Charge transfer with four strictly correlated electrons on 6 sites of a face-centred cubic lattice

A finite lattice model has four electrons, at most two per site. With coordinates in units of 1/√2, the sites are A (1,1,0), B (1,0,1), C (0,1,1), D (2,1,1), E (2,0,2), F (3,0,3). The softened Coulomb pair energy 120/(r + 2) is rounded to w = 40, 35, 32, 30, 26 at squared distances r² = 1, 2, 3, 4, 7. A pair on one site has w = 60. For 0 ≤ x ≤ 1 the mean occupations are ρ = A x, B 0.8, C 1.4 − x, D 0.4, E 0.7, F 0.7. A plan is a mixture of configurations (lists of occupied sites) with these means, and V(x) is the least mean repulsion of any plan.

The pair energies are
   A  B  C  D  E  F
A 60 40 40 40 32 26
B    60 40 40 40 30
C       60 35 32 26
D          60 40 32
E             60 40
F                60

Lower bounds. For a potential u on the sites, let c be the least of repulsion minus summed u over the 90 configurations. Averaging over a plan gives V(x) ≥ c + Σ u_i ρ_i(x), a line of slope u_A − u_C. Each u below is optimal at the stated x, and a configuration that attains c is in brackets.
1. At x = 0, u = (16, 28, 36, 18, 23, 0) has c = 224 − 103 = 121 (ABCE) and Σuρ = 96.1 − 20x, so V ≥ 217.1 − 20x.
2. At x = 1, u = (21, 28, 16, 23, 23, 0) has c = 224 − 88 = 136 (ABCE) and Σuρ = 70.1 + 5x, so V ≥ 206.1 + 5x.
3. Lines 1 and 2 cross at x = 0.44, where u = (16, 28, 16, 19, 24, 0) has c = 224 − 84 = 140 (ABCE) and Σuρ = 69.2, so V ≥ 209.2.
4. Lines 1 and 3 cross at x ≈ 0.40, where u = (16, 28, 35, 19, 24, 0) has c = 224 − 103 = 121 (ABCE) and Σuρ = 95.8 − 19x, so V ≥ 216.8 − 19x.
5. Lines 2 and 3 cross at x = 0.62, where u = (20, 28, 16, 23, 24, 0) has c = 224 − 88 = 136 (ABCE) and Σuρ = 70.8 + 4x, so V ≥ 206.8 + 4x.

Upper bounds. At both ends, and wherever the highest line changes, a plan attains it:
x = 0: 0.3 BCDF + 0.3 BCEF + 0.2 BCCE + 0.1 CCDE + 0.1 CCEF costs 0.3·203 + 0.3·208 + 0.2·244 + 0.1·234 + 0.1·216 = 217.1.
Lines 1 and 4, x = 0.3: 0.3 BCDF + 0.3 BCEF + 0.2 ABCE + 0.1 ACEF + 0.1 CCDE costs 0.3·203 + 0.3·208 + 0.2·224 + 0.1·196 + 0.1·234 = 211.1.
Lines 4 and 3, x = 7.6/19 = 0.4: 0.3 BCDF + 0.2 ABCE + 0.2 ACEF + 0.2 BCEF + 0.1 BCDE costs 0.3·203 + 0.2·224 + 0.2·196 + 0.2·208 + 0.1·227 = 209.2.
Lines 3 and 5, x = 2.4/4 = 0.6: 0.3 BCDF + 0.2 ABCE + 0.2 ABEF + 0.2 ACEF + 0.1 BCDE costs 0.3·203 + 0.2·224 + 0.2·208 + 0.2·196 + 0.1·227 = 209.2.
Lines 5 and 2, x = 0.7: 0.3 ABEF + 0.3 BCDF + 0.2 ABCE + 0.1 ACDE + 0.1 ACEF costs 0.3·208 + 0.3·203 + 0.2·224 + 0.1·219 + 0.1·196 = 209.6.
x = 1: 0.3 ABDF + 0.3 ABEF + 0.2 ABCE + 0.1 ACDE + 0.1 ACEF costs 0.3·208 + 0.3·208 + 0.2·224 + 0.1·219 + 0.1·196 = 211.1.
Mixing neighbouring plans attains it in between, so V is exact throughout. Its greatest sag below its end-to-end chord is 5.5, and relative to that the largest gap was 16% with 2 lines, 1.7% with 3 and 1.5% with 4.

At a kink two potentials are optimal, so their difference stops a combination of counts n from fluctuating:
x | slope | in every optimal plan
0.3 | −20 → −19 | n(DE) − n(C) = 0
0.4 | −19 → 0 | n(C) = 1
0.6 | 0 → 4 | n(AD) = 1
0.7 | 4 → 5 | n(A) − n(E) = 0
For any bias b between −19 and 0, V(x) − bx is least at x = 0.4.